Two electrons in an elliptic quantum dot in a magnetic field

Two electrons in a trap with frequencies 1 and 1.5, and a magnetic field of cyclotron frequency 1.5, have the relative Hamiltonian H = p² + ¼[1.5625x² + 2.8125y²] − 0.75L + λ/r on ℝ², in oscillator units, with λ = 9 and L the angular momentum. E₁ ≤ E₂ ≤ … are its singlet levels that are even under inversion.

Bounds, including ρ, are rounded outwards (lower ones down, upper ones up), and the starting bound on E₁₁ is lowered by a further 0.001. Gaps come from the printed numbers.

At λ = 0 the modes have frequencies ½[√(2.5² + 1.5²) ∓ √(0.5² + 1.5²)], so the levels 0.6671686(i + ½) + 2.2483074(j + ½), with i + j even, begin with 1.4577 at (0, 0), 2.7921 at (2, 0), 4.1264 at (4, 0), 4.3732 at (1, 1), 5.4607 at (6, 0), 5.7076 at (3, 1), 5.9544 at (0, 2), 6.7951 at (8, 0), 7.0419 at (5, 1), 7.2887 at (2, 2) and 8.1294 at (10, 0). The tangent 9/r ≥ 13.5/2.63 − 4.5r²/2.63³ takes 0.98948 off each squared trap frequency, leaving modes 0.0614 and 1.8754. So E₁ ≥ 6.101 from 5.1331 + 0.5 × 0.0614 + 0.5 × 1.8754 and E₂ ≥ 6.224 from 5.1331 + 2.5 × 0.0614 + 0.5 × 1.8754.

Trial functions are rᵏ exp(ilθ) exp(−0.35r²), with θ the angle from the x axis and |l| ≤ k ≤ D, where the two lowest powers of l = 0 enter only as 1 + λr to keep ⟨H²⟩ finite. H sends rᵏ to (l² − k²)rᵏ⁻² + λrᵏ⁻¹ + (1.4k + 1.4 − 0.75l)rᵏ + (0.213125 − 0.3125 cos²θ)rᵏ⁺², and between l = −2, 0 and 2, cos²θ has diagonal 1/2, 1/2, 1/2 and couplings 1/4 and 1/4.

Levels rise with λ, and if Eₙ₊₁ ≥ ρ, a state with mean η < ρ and variance σ² proves Eₙ ≥ η − σ²/(ρ − η). So start from E₁₁ ≥ 8.128, and raise λ while the Ritz value of E₁₀ (D = 28) stays under that.
λ | Ritz values just below η | η − σ²/(ρ − η) | from here on
1 | 6.27, 6.56, 7.09, 7.45 | 8.0295 − (1.4×10⁻¹³)/(8.128 − 8.0295) | E₁₀ ≥ 8.029
2.25 | 6.23, 6.94, 7.31, 7.47 | 7.9559 − (4.3×10⁻¹²)/(8.029 − 7.9559) | E₉ ≥ 7.955
3 | 6.48, 6.64, 7.34, 7.69 | 7.7362 − (1.2×10⁻¹²)/(7.955 − 7.7362) | E₈ ≥ 7.736
3 | 5.37, 6.48, 6.64, 7.34 | 7.6869 − (5.5×10⁻¹⁰)/(7.736 − 7.6869) | E₇ ≥ 7.686
3.5 | 4.95, 5.58, 6.65, 6.91 | 7.5917 − (3.9×10⁻¹³)/(7.686 − 7.5917) | E₆ ≥ 7.591
4.75 | 4.98, 5.68, 6.11, 7.07 | 7.5242 − (1.5×10⁻¹⁴)/(7.591 − 7.5242) | E₅ ≥ 7.524
5.75 | 5.43, 6.19, 6.56 | 7.4084 − (1.3×10⁻¹¹)/(7.524 − 7.4084) | E₄ ≥ 7.408
7.25 | 6.07, 6.85 | 7.2726 − (4.4×10⁻¹³)/(7.408 − 7.2726) | E₃ ≥ 7.272
8.25 | 6.47 | 7.2455 − (3.3×10⁻¹³)/(7.272 − 7.2455) | E₂ ≥ 7.245

At λ = 9, take ρ = 7.245. The same inequality, Temple's, now bounds E₁ from the unrounded η and σ². E₁'s gap is relative to its Coulomb shift 5.30.
D | functions | E₁ | σ² for E₁ | gap | time
4 | 12 | [6.00, 6.91] | 0.31 | 17% | 9 ms
6 | 24 | [6.64, 6.79] | 0.061 | 2.8% | 10 ms
8 | 40 | [6.738, 6.760] | 0.010 | 0.42% | 20 ms
12 | 84 | [6.75601, 6.75624] | 0.00011 | 0.0043% | 50 ms
16 | 144 | [6.7562166, 6.7562178] | 5.2×10⁻⁷ | 2.3×10⁻⁵% | 80 ms
24 | 312 | [6.756217657, 6.756217658] | 4.0×10⁻¹² | 1.9×10⁻⁸% | 0.22 s
Neither 2.7921 nor 6.224 could have served as Temple's ρ for E₁. E₁'s trial state has weights 0.0023, 0.0977, 0.5348, 0.2975, 0.0599, 0.0071, 0.0006 in l = −2, 0, 2, 4, 6, 8, 10, and under 0.0001 in each other l.